A Delsarte–Yudin test of 6 mutually unbiased bases in dimension 5 as a ground state of exp(−4r²) on ℂP⁴

N = 30 pure states of a system with 5 levels act as classical particles. Unit vectors x and y have the distance r = √(1 − |⟨x,y⟩|²). The energy E sums exp(−4r²) over all 435 pairs, and E₀ is its minimum. The candidate is all 6 mutually unbiased bases that are known to exist here.

Bounds are rounded outwards (lower ones down, upper ones up).

A vector is orthogonal to the 4 others of its basis, and has squared overlap 1/5 with the 25 in other bases.

With t = |⟨x,y⟩|², a pair has f(t) = exp(4t − 4). The zonal polynomials of ℂP⁴ are P₁ = (5t − 1)/4, P₂ = (21t² − 12t + 1)/10, P₃ = (84t³ − 84t² + 21t − 1)/20, … Decimals are calculated from unrounded values, and then rounded.
t | partners n | f | P₁ | P₂ | P₃
0 | 4 | 0.018315639 | −1/4 | 1/10 | −1/20
1/5 | 25 | 0.040762204 | 0 | −7/125 | 16/625
So E/N = ½ Σ n f = 0.54615883. The candidate's structure factors S_k = 1 + Σ n P_k are S₁ = 0, S₂ = 0, S₃ = 36/25, so it's a 2-design. Any configuration's S_k are sums of squares, and for h = Σ c_k P_k,
2E/N = 30c₀ − h(1) + Σ n (f − h) + Σ_(k≥1) c_k S_k.
A bound needs h ≤ f and c₁, c₂, … ≥ 0.

Equality needs h to touch f at each of the candidate's values of t, tangentially except at 0. That takes degree 2, which the design's strength covers. The divided differences of f at 0, 1/5, 1/5 are
order 0: 0.018315639, 0.040762204, 0.040762204
order 1: 0.11223283, 0.16304882
order 2: 0.25407995
Newton's products expand as
t = 1/5 + (4/5) P₁
t(t − 1/5) = 2/75 + (52/175) P₁ + (10/21) P₂
So h = 0.047537669 + 0.1652843 P₁ + 0.12099045 P₂. The slack f − h = t(t − 1/5)² f⁽³⁾(ξ)/6 is nonnegative, like every derivative of f.

Hence E₀/N ≥ (30c₀ − h(1))/2 ≈ (30 × 0.047537669 − 0.3338124)/2. Both slack sums vanish exactly on the candidate, so it is a ground state, and 0.546158 ≤ E₀/N ≤ 0.546159. Newton's products have no negative coefficient on P₁, P₂, …, so the proof works for every f with nonnegative derivatives: the candidate is universally optimal in Cohn and Kumar's sense.

Lower degrees give 0.529 (degree 1, contacts at 0.172).